Matching powers in a factorization for a sextic double well

(a) A particle on the line has H = −d²/dx² + V with V = x⁶ + 2x³ − 5x²/2 (ħ²/2m = 1). E₀ is its lowest energy. Choose the factorization so as to cancel as much of V as possible. Does it give E₀ exactly?
(b) As in (a), with V = 4x⁶ + 4x³ − 11x²/2.
(c) As in (a), with V = 9x⁶ + 6x³ − 17x²/2.

Bounds are rounded outwards (lower ones down, upper ones up). Gaps and percentages come from the rounded numbers as printed.

(a) For real W(x), integrating ‖ψ′ + Wψ‖² by parts gives H = A†A + U, with A = d/dx + W and U = V + W′ − W². As A†A ≥ 0, E₀ ≥ inf U, and a number lies under U if the difference can be written with no negative term. Take W = ax³ + bx² + kx + s, and cancel the coefficients in U of
  x⁶: 1 − a² = 0, take a = 1
  x⁵: −2ab = −2b = 0, so b = 0
  x⁴: −2ak − b² = −2k = 0, so k = 0
  x³: −2as − 2bk + 2 = 2 − 2s = 0, so s = 1

With W = x³ + 1,
  W′ = 3x² and W² = x⁶ + 2x³ + 1
  U = x²/2 − 1
  U + 1 = x²/2 ≥ 0
so E₀ ≥ −1, though not with equality, as U isn't constant.

Upper bound. The mean energy of any trial state is at least E₀. Take ψ = φ = e^(−3(x + 2/3)²/2), so that ψ′/φ = −3x − 2. Averaging over the normalized φ², x is Gaussian with mean −2/3 and variance 1/6, so ⟨x⟩ = −2/3, ⟨x²⟩ = 11/18, ⟨x³⟩ = −17/27 and ⟨x⁶⟩ = 7037/5832. Then
  kinetic = ⟨9x² + 12x + 4⟩ = 11/2 − 8 + 4 = 3/2
  potential = ⟨x⁶ + 2x³ − 5x²/2⟩ = 7037/5832 − 34/27 − 55/36 = −9217/5832
and E₀ ≤ 3/2 − 9217/5832 = −469/5832 < −0.08.

So −1.00 ≤ E₀ ≤ −0.08, a gap of 26% of the zero-point energy (3.49). Numerically (uncertified) E₀ ≈ −0.583. On the same scale the lower bound misses it by 12%, and the upper by 14%.

(b) Take W = ax³ + bx² + kx + s, and cancel the coefficients in U of
  x⁶: 4 − a² = 0, take a = 2
  x⁵: −2ab = −4b = 0, so b = 0
  x⁴: −2ak − b² = −4k = 0, so k = 0
  x³: −2as − 2bk + 4 = 4 − 4s = 0, so s = 1

With W = 2x³ + 1,
  W′ = 6x² and W² = 4x⁶ + 4x³ + 1
  U = x²/2 − 1
  U + 1 = x²/2 ≥ 0
so E₀ ≥ −1, though not with equality, as U isn't constant.

It pays to cancel less. For W = 49x³/25 + 22/25,
  W′ = 147x²/25 and W² = 2401x⁶/625 + 2156x³/625 + 484/625
  U = 99x⁶/625 + 344x³/625 + 19x²/50 − 484/625
  U + 2003/2500 = 99x⁶/625 + 344x³/625 + 19x²/50 + 67/2500 = (x + 1)²[(99/625)x²(x − 1)² + (198/625)(x − 13/99)² + 809/123750] + (37/625)(x + 1/2)² ≥ 0
so E₀ ≥ −2003/2500 > −0.802.

Upper bound. Take ψ = φ = e^(−2(x + 1/2)²), so that ψ′/φ = −4x − 2. Averaging over the normalized φ², x is Gaussian with mean −1/2 and variance 1/8, so ⟨x⟩ = −1/2, ⟨x²⟩ = 3/8, ⟨x³⟩ = −5/16 and ⟨x⁶⟩ = 173/512. Then
  kinetic = ⟨16x² + 16x + 4⟩ = 6 − 8 + 4 = 2
  potential = ⟨4x⁶ + 4x³ − 11x²/2⟩ = 173/128 − 5/4 − 33/16 = −251/128
and E₀ ≤ 2 − 251/128 = 5/128 < 0.040.

So −0.802 ≤ E₀ ≤ 0.040, a gap of 18% of the zero-point energy (4.78). Numerically (uncertified) E₀ ≈ −0.7305. On the same scale the lower bounds −1.000 and −0.802 miss it by 5.6% and 1.5%, and the upper by 16%.

(c) Take W = ax³ + bx² + kx + s, and cancel the coefficients in U of
  x⁶: 9 − a² = 0, take a = 3
  x⁵: −2ab = −6b = 0, so b = 0
  x⁴: −2ak − b² = −6k = 0, so k = 0
  x³: −2as − 2bk + 6 = 6 − 6s = 0, so s = 1

With W = 3x³ + 1,
  W′ = 9x² and W² = 9x⁶ + 6x³ + 1
  U = x²/2 − 1
  U + 1 = x²/2 ≥ 0
so E₀ ≥ −1, though not with equality, as U isn't constant.

It pays to cancel less. For W = 74x³/25 + 23/25,
  W′ = 222x²/25 and W² = 5476x⁶/625 + 3404x³/625 + 529/625
  U = 149x⁶/625 + 346x³/625 + 19x²/50 − 529/625
  U + 529/625 = 149x⁶/625 + 346x³/625 + 19x²/50 = (149/625)x²(x² − 3/4)² + (447/1250)x²(x + 346/447)² + 28289x²/894000 ≥ 0
so E₀ ≥ −529/625 > −0.85.

Upper bound. Take ψ = φ = e^(−2(x + 1/2)²), so that ψ′/φ = −4x − 2. Averaging over the normalized φ², x is Gaussian with mean −1/2 and variance 1/8, so ⟨x⟩ = −1/2, ⟨x²⟩ = 3/8, ⟨x³⟩ = −5/16 and ⟨x⁶⟩ = 173/512. Then
  kinetic = ⟨16x² + 16x + 4⟩ = 6 − 8 + 4 = 2
  potential = ⟨9x⁶ + 6x³ − 17x²/2⟩ = 1557/512 − 15/8 − 51/16 = −1035/512
and E₀ ≤ 2 − 1035/512 = −11/512 < −0.02.

So −0.85 ≤ E₀ ≤ −0.02, a gap of 15% of the zero-point energy (5.70). Numerically (uncertified) E₀ ≈ −0.791. On the same scale the lower bounds −1.00 and −0.85 miss it by 3.7% and 1.0%, and the upper by 14%.